Checking a proposed bound for an Ising model with transverse fields on some sites on two triangles that share a side

Each site has a spin ½ with Pauli matrices X, Y, Z, and a string is a product of these. A bound on the lowest eigenvalue E₀ is claimed by adding the numbered lines. Is the proof sound, and is the claim true?
  (a) H = −Z₁Z₂ − Z₁Z₃ − Z₂Z₃ − Z₂Z₄ − Z₃Z₄ − X₂ − 2X₃ − X₄
    (1) −X₂ − Z₁Z₂ ≥ −1, as when one string is ±1 the rest have mean 0
    (2) −2X₃ − Z₁Z₃ ≥ −2, as when one string is ±1 the rest have mean 0
    (3) −Z₂Z₃ ≥ −1
    (4) −X₄ − Z₂Z₄ ≥ −1, as when one string is ±1 the rest have mean 0
    (5) −Z₃Z₄ ≥ −1
    Claim: E₀ ≥ −6
  (b) H = −2Z₁Z₂ − 2Z₁Z₃ − 2Z₂Z₃ − 2Z₂Z₄ − 2Z₃Z₄ − 4X₁ − 3X₃ − 2X₄
    (1) −4X₁ − 2Z₁Z₂ ≥ −2√5, as these anticommute
    (2) −3X₃ − 2Z₁Z₃ ≥ −√13, as these anticommute
    (3) −2Z₂Z₃ ≥ −2
    (4) −2X₄ − 2Z₂Z₄ ≥ −2√2, as these anticommute
    (5) −2Z₃Z₄ ≥ −2
    Claim: E₀ ≥ −4 − 2√2 − 2√5 − √13
  (c) H = −Z₁Z₂ − Z₁Z₃ − Z₂Z₃ − Z₂Z₄ − Z₃Z₄ − 2X₁ − X₂ − 3X₄
    (1) −2X₁ − Z₁Z₂ ≥ −√5, as these anticommute
    (2) −X₂ − Z₂Z₃ ≥ −√2, as these anticommute
    (3) −Z₁Z₃ ≥ −1
    (4) −3X₄ − Z₂Z₄ ≥ −√10, as these anticommute
    (5) −Z₃Z₄ ≥ −1
    Claim: E₀ ≥ −2 − √2 − √5 − √10
  (d) H = −Z₁Z₂ − Z₁Z₃ − Z₂Z₃ − Z₂Z₄ − Z₃Z₄ − X₁ − 2X₂ − 3X₄
    (1) −X₁ − Z₁Z₂ ≥ −1, as when one string is ±1 the rest have mean 0
    (2) −2X₂ − Z₂Z₃ ≥ −2, as when one string is ±1 the rest have mean 0
    (3) −Z₁Z₃ ≥ −1
    (4) −3X₄ − Z₂Z₄ ≥ −3, as when one string is ±1 the rest have mean 0
    (5) −Z₃Z₄ ≥ −1
    Claim: E₀ ≥ −8

Proved bounds are rounded outwards (lower ones down, upper ones up). Percentages come from the rounded numbers as printed.

(a) Line by line:
(1) (−X₂ − Z₁Z₂)² = 2, so the minimum is −√2, not −1. It is reached where no one string is ±1.
(2) (−2X₃ − Z₁Z₃)² = 5, so the minimum is −√5, not −2. It is reached where no one string is ±1.
(3) (−Z₂Z₃)² = 1, so the minimum is −1.
(4) (−X₄ − Z₂Z₄)² = 2, so the minimum is −√2, not −1. It is reached where no one string is ±1.
(5) (−Z₃Z₄)² = 1, so the minimum is −1.
The left sides add up to H. With lines (1), (2) and (4) corrected, the argument proves only E₀ ≥ −√2 − √5 − 1 − √2 − 1 = −2 − 2√2 − √5 ≥ −7.0645, against the claimed −6.

For an upper bound, take these blocks side by side (unnormalized, with Z = 1 on ↑):
  5|↑↑⟩ + |↑↓⟩ on sites 1 and 2, with ⟨Z₁⟩ = 1, ⟨X₂⟩ = 5/13, ⟨Z₂⟩ = ⟨Z₁Z₂⟩ = 12/13
  7|↑↑⟩ + 2|↑↓⟩ + 2|↓↑⟩ + |↓↓⟩ on sites 3 and 4, with ⟨X₃⟩ = ⟨X₄⟩ = 16/29, ⟨Z₃⟩ = ⟨Z₄⟩ = 24/29, ⟨Z₃Z₄⟩ = 21/29
A term's mean is the product of its parts' means in the blocks. This gives ⟨H⟩ = −12/13 − 24/29 − (12/13)·(24/29) − (12/13)·(24/29) − 21/29 − 5/13 − 2·(16/29) − 16/29 = −2278/377 ≤ −6.0424. That is below the claimed bound, so the claim is false.

Hence −7.0645 ≤ E₀ ≤ −6.0424, a gap of 17% of the trial energy's depth below the spectrum's mean (at 0). Numerically (uncertified) E₀ ≈ −6.0674, so the lower bound has 98% of the slack.

(b) Line by line:
(1) (−4X₁ − 2Z₁Z₂)² = 20, so the minimum is −2√5.
(2) (−3X₃ − 2Z₁Z₃)² = 13, so the minimum is −√13.
(3) (−2Z₂Z₃)² = 4, so the minimum is −2.
(4) (−2X₄ − 2Z₂Z₄)² = 8, so the minimum is −2√2.
(5) (−2Z₃Z₄)² = 4, so the minimum is −2.
The left sides add up to H. So the proof is sound, and E₀ ≥ −4 − 2√2 − 2√5 − √13 ≥ −14.9062.

For an upper bound, take these blocks side by side:
  7|↑↑↑⟩ + 2|↑↑↓⟩ + 3|↓↑↑⟩ + |↓↑↓⟩ on sites 1, 2 and 3, with ⟨X₁⟩ = 46/63, ⟨Z₂⟩ = 1, ⟨X₃⟩ = 34/63, ⟨Z₃⟩ = ⟨Z₂Z₃⟩ = 53/63, ⟨Z₁Z₂⟩ = 43/63, ⟨Z₁Z₃⟩ = 37/63
  4|↑⟩ + |↓⟩ on site 4, with ⟨X₄⟩ = 8/17, ⟨Z₄⟩ = 15/17
This gives ⟨H⟩ = −2·(43/63) − 2·(37/63) − 2·(53/63) − 2·(15/17) − 2·(53/63)·(15/17) − 4·(46/63) − 3·(34/63) − 2·(8/17) = −272/21 ≤ −12.9523.

Hence −14.9062 ≤ E₀ ≤ −12.9523, a gap of 15% of the trial energy's depth below the spectrum's mean (at 0). Numerically E₀ ≈ −12.9880, so the lower bound has 98% of the slack.

(c) Line by line:
(1) (−2X₁ − Z₁Z₂)² = 5, so the minimum is −√5.
(2) (−X₂ − Z₂Z₃)² = 2, so the minimum is −√2.
(3) (−Z₁Z₃)² = 1, so the minimum is −1.
(4) (−3X₄ − Z₂Z₄)² = 10, so the minimum is −√10.
(5) (−Z₃Z₄)² = 1, so the minimum is −1.
The left sides add up to H. So the proof is sound, and E₀ ≥ −2 − √2 − √5 − √10 ≥ −8.8126.

For an upper bound, take these blocks side by side:
  2|↑⟩ + 5|↓⟩ on site 1, with ⟨X₁⟩ = 20/29, ⟨Z₁⟩ = −21/29
  |↑↓↑⟩ + |↑↓↓⟩ + 3|↓↓↑⟩ + 5|↓↓↓⟩ on sites 2, 3 and 4, with ⟨X₂⟩ = ⟨Z₂Z₄⟩ = ⟨Z₃Z₄⟩ = 4/9, ⟨Z₂⟩ = −8/9, ⟨Z₃⟩ = −1, ⟨X₄⟩ = ⟨Z₂Z₃⟩ = 8/9
This gives ⟨H⟩ = −(−21/29)·(−8/9) − (−21/29)·(−1) − 8/9 − 4/9 − 4/9 − 2·(20/29) − 4/9 − 3·(8/9) = −1993/261 ≤ −7.6360.

Hence −8.8126 ≤ E₀ ≤ −7.6360, a gap of 15% of the trial energy's depth below the spectrum's mean (at 0). Numerically E₀ ≈ −7.6733, so the lower bound has 97% of the slack.

(d) Line by line:
(1) (−X₁ − Z₁Z₂)² = 2, so the minimum is −√2, not −1. It is reached where no one string is ±1.
(2) (−2X₂ − Z₂Z₃)² = 5, so the minimum is −√5, not −2. It is reached where no one string is ±1.
(3) (−Z₁Z₃)² = 1, so the minimum is −1.
(4) (−3X₄ − Z₂Z₄)² = 10, so the minimum is −√10, not −3. It is reached where no one string is ±1.
(5) (−Z₃Z₄)² = 1, so the minimum is −1.
The left sides add up to H. With lines (1), (2) and (4) corrected, the argument proves only E₀ ≥ −√2 − √5 − 1 − √10 − 1 = −2 − √2 − √5 − √10 ≥ −8.8126, against the claimed −8.

For an upper bound, take these blocks side by side:
  |↑⟩ + 4|↓⟩ on site 1, with ⟨X₁⟩ = 8/17, ⟨Z₁⟩ = −15/17
  2|↑↓↑⟩ + 2|↑↓↓⟩ + 4|↓↓↑⟩ + 7|↓↓↓⟩ on sites 2, 3 and 4, with ⟨X₂⟩ = 44/73, ⟨Z₂⟩ = −57/73, ⟨Z₃⟩ = −1, ⟨X₄⟩ = 64/73, ⟨Z₂Z₃⟩ = 57/73, ⟨Z₂Z₄⟩ = ⟨Z₃Z₄⟩ = 33/73
This gives ⟨H⟩ = −(−15/17)·(−57/73) − (−15/17)·(−1) − 57/73 − 33/73 − 33/73 − 8/17 − 2·(44/73) − 3·(64/73) = −9385/1241 ≤ −7.5624. That does not contradict the claim.

On any set of mutually anticommuting strings P, Σ⟨P⟩² ≤ 1, because the operator Σ⟨P⟩P has the mean Σ⟨P⟩² and squares to that same number. These inequalities can be added with weights. The weighted sets
  3 × {Z₁Z₂, X₂}
  3 × {Z₁Z₃, X₁}
  3 × {Z₂Z₃, X₂}
  4 × {Z₂Z₄, X₄}
  4 × {Z₃Z₄, X₄}
add up to 3⟨Z₁Z₂⟩² + 3⟨Z₁Z₃⟩² + 3⟨Z₂Z₃⟩² + 4⟨Z₂Z₄⟩² + 4⟨Z₃Z₄⟩² + 3⟨X₁⟩² + 6⟨X₂⟩² + 8⟨X₄⟩² ≤ 17. By Cauchy–Schwarz, with each squared coupling divided by its coefficient in that sum,
  ⟨H⟩² ≤ 17·(1/3 + 1/3 + 1/3 + 1/4 + 1/4 + 1/3 + 4/6 + 9/8) = 493/8,
so E₀ ≥ −7.8502. The claim is true, though its proof was not sound.

Hence −7.8502 ≤ E₀ ≤ −7.5624, a gap of 3.8% of the trial energy's depth below the spectrum's mean (at 0). Numerically E₀ ≈ −7.6056, so the lower bound has 85% of the slack.